Ising model on the star lattice, with J₁, J₂, J₄, Y and h

The infinite star lattice has sites (0,−5), (−5,0), (5,0), (3,1), (1,3), (0,5), repeated with periods (4,4) and (−4,8), with metric R² = x² + xy + y². Each site has a spin σ = ±1, and H = Σ J σᵢσⱼ + Σ Y σᵢσⱼσₖσₗ − Σ h σᵢ, counting each pair once, with couplings labelled by symmetry class. Y acts on every image of the 4-site cluster (4,−1), (5,0), (3,1), (1,3) (1 per site).

class | R² | example | pairs per site
1 | 3 | (5,0) to (3,1) | 1
2 | 4 | (3,1) to (1,3) | 1/2
4 | 25 | (5,0) to (0,5) | 1

Bound the ground-state energy per site, E₀, for (J₁, J₂, J₄, Y, h) = (5, 4, −1, −1, 8), (6, 6, −2, 1, 13) and (5, 3, 2, 1, 1).

With spatial averages M = ⟨σ⟩, C = ⟨σᵢσⱼ⟩ and U = ⟨σᵢσⱼσₖσₗ⟩, the energy per site is E = J₁C₁ + (1/2)J₂C₂ + J₄C₄ + YU − hM. An inequality that holds in every state of a small cluster can be averaged over all the cluster's symmetry images. That makes it a linear constraint on these moments in any configuration, periodic or not. Below, a, b, c, … are the values on a cluster's sites, in order, and brackets give the classes of their pairs. Each step adds a constraint that the last optimum violates, and minimizes E again. The steps were picked from a wider search, with the final certificate known.

For (5, 4, −1, −1, 8), E = −8M + 5C₁ + 2C₂ − C₄ − U. Term by term, E ≥ −17 at the moments (M, C₁, C₂, C₄, U) = (1, −1, −1, 1, 1).
On the pair a (5,0), b (3,1) [in class 1], L₁ = ⟨(1−a)(1−b)⟩ = 1 − 2M + C₁ ≥ 0. It was −2 at the last optimum; now linear programming gives E ≥ −9 at (0, −1, −1, 1, 1).
On the equilateral triangle a (4,−1), b (5,0), c (3,1) [all pairs in class 1], ⟨(a+b+c)²⟩ = 3 + 6C₁ ≥ 1, as the sum is odd, so L₂ = 1 + 3C₁ ≥ 0. It was −2; now E ≥ −25/3 at (1/3, −1/3, −1, 1, 1).
On (3,1), (1,3) [in class 2], L₃ = ⟨(1−a)(1−b)⟩ = 1 − 2M + C₂ ≥ 0. It was −2/3; now E ≥ −7 at (1/3, −1/3, −1/3, 1, 1).
On a (4,−1), b (5,0), c (3,1), d (1,3), add these lines, whose means follow the arrows:
  −(a + b + c + d) → −4M
  ab + ac + bc → 3C₁
  −abcd → −U
Over 2⁴ states the least sum is −2, so L₄ = 2 − 4M + 3C₁ − U ≥ 0. It was −4/3; now E ≥ −17/3 at (1/3, −1/3, −1/3, 1, −1/3).
On a (4,−1), b (5,0), c (3,1), d (1,3), e (0,5), add:
  −2(a + b + c + d) → −8M
  2de + ab + ac + bc → 5C₁
  cd → C₂
  −2be → −2C₄
  ad − bd → 0, in a further class 3, with R² = 13
  −abcd → −U
Over 2⁵ states the least sum is −5, so L₅ = 5 − 8M + 5C₁ + C₂ − 2C₄ − U ≥ 0. It was −4/3; now E ≥ −16/3 at (0, −1/3, −1, 2/3, 1).
On a (5,0), b (0,5), c (1,3), d (3,1) [bc, da in class 1; cd in 2; ab in 4], one of a = b, b ≠ c, c ≠ d, d ≠ a must fail. Their failure rates obey (1 − C₄)/2 + 2(1 + C₁)/2 + (1 + C₂)/2 ≥ 1, or L₆ = 2 + 2C₁ + C₂ − C₄ ≥ 0. It was −1/3; now E ≥ −47/9 at (1/9, −1/3, −7/9, 5/9, 5/9).
The certificate is E + 47/9 = (2/9)L₂ + (4/3)L₃ + (2/3)L₄ + (1/3)L₅ + (1/3)L₆, in which no term is negative. From above, a search of periodic cells suggests σ = −1 only where 8x + y ≡ 1, 4, 5, 8, 19, 31, 32, 35 mod 36 (18-site cell). Per cell 12 of 18, 8 of 9 and 4 of 18 pairs are antiparallel, which matches the optimum, so E₀ = −47/9.
Relative to the ordering energy (a uniformly random configuration’s energy minus this one’s), 47/9, the gap went 226%, 72%, 60%, 34%, 8.5%, 2.1%, 0, and dropping one constraint reopens it to 3.4% (L₂), 15% (L₃), 8.5% (L₄), 8.5% (L₅) or 2.1% (L₆). For general couplings the multipliers are (3J₁ − J₂ + 4J₄ + 13Y + h)/9 on L₂, (2J₂ + 4J₄ + 4Y + h)/6 on L₃, (J₂ + 2J₄ − 10Y − h)/6 on L₄, (4Y + h − J₂ − 2J₄)/6 on L₅ and (J₂ − J₄ − 4Y − h)/3 on L₆. Varying h alone, the proof holds for 6 ≤ h ≤ 9. Above 9 the structure is beaten by σ = −1 only where x ≡ 1 mod 4 (6-site cell), with moments (1/3, −1/3, −1/3, 1/3, −1/3).

For (6, 6, −2, 1, 13), E = −13M + 6C₁ + 3C₂ − 2C₄ + U. With L₁ to L₆, E ≥ −29/3 at (1/3, −1/3, −1/3, 2/3, −1).
On the sites of L₄, add:
  ab → C₁
  cd → C₂
  abcd → U
Over 2⁴ states the least sum is −1, so L₇ = 1 + C₁ + C₂ + U ≥ 0. It was −2/3; now E ≥ −19/2 at (1/2, 0, 0, 1, −1).
The certificate is E + 19/2 = (17/4)L₁ + (7/4)L₃ + (1/8)L₅ + (9/8)L₇ + (7/4)(1 − C₄). Take σ = −1 only at (−1,−3), (4,−3), (7,0), (−4,3), (1,3), (1,8), with periods (8,8), (−8,16) (24-site cell). Per cell 12 of 24, 6 of 12 and 0 of 24 pairs are antiparallel, which matches the optimum, so E₀ = −19/2.
Relative to the ordering energy, 19/2, the gap went 1.8%, 0, and dropping one constraint reopens it to 3.2% (L₁), 37% (L₃), 1.8% (L₅) or 1.8% (L₇). The simpler choice of σ = −1 only where x ≡ 1 mod 4 (6-site cell) has moments (1/3, −1/3, −1/3, 1/3, −1/3), so the certificate's nonzero term is 1 − C₄ = 2/3, and it lies (7/4)·(2/3) = 7/6 above the lower bound.

For (5, 3, 2, 1, 1), E = −M + 5C₁ + (3/2)C₂ + 2C₄ + U. With L₁ to L₇, E ≥ −29/6 at (1/3, −1/3, −1/3, −1, −1/3).
The certificate is E + 29/6 = (4/3)L₂ + (1/2)L₃ + L₇ + 2(1 + C₄). Take σ = −1 only at (3,−4), (−1,−3), (4,−1), (7,0), (−4,1), (1,3), (−3,4), (0,5), (5,7), with periods (12,0), (0,12) (18-site cell). Per cell 12 of 18, 9 of 9 and 18 of 18 pairs are antiparallel, and the moments are (0, −1/3, −1, −1, 1/3), so E₀ = −29/6.
Relative to the ordering energy, 29/6, dropping one constraint reopens the gap to 45% (L₂), 3.4% (L₃) or 28% (L₇). The simpler choice of σ = −1 only where x − y ≡ 1, 2, 3 mod 8 (12-site cell) has moments (0, −1/3, 1/3, −1, −1), so the certificate's nonzero term is L₃ = 4/3, and it lies (1/2)·(4/3) = 2/3 above the lower bound.

The searches whose results were kept took 0.3 s.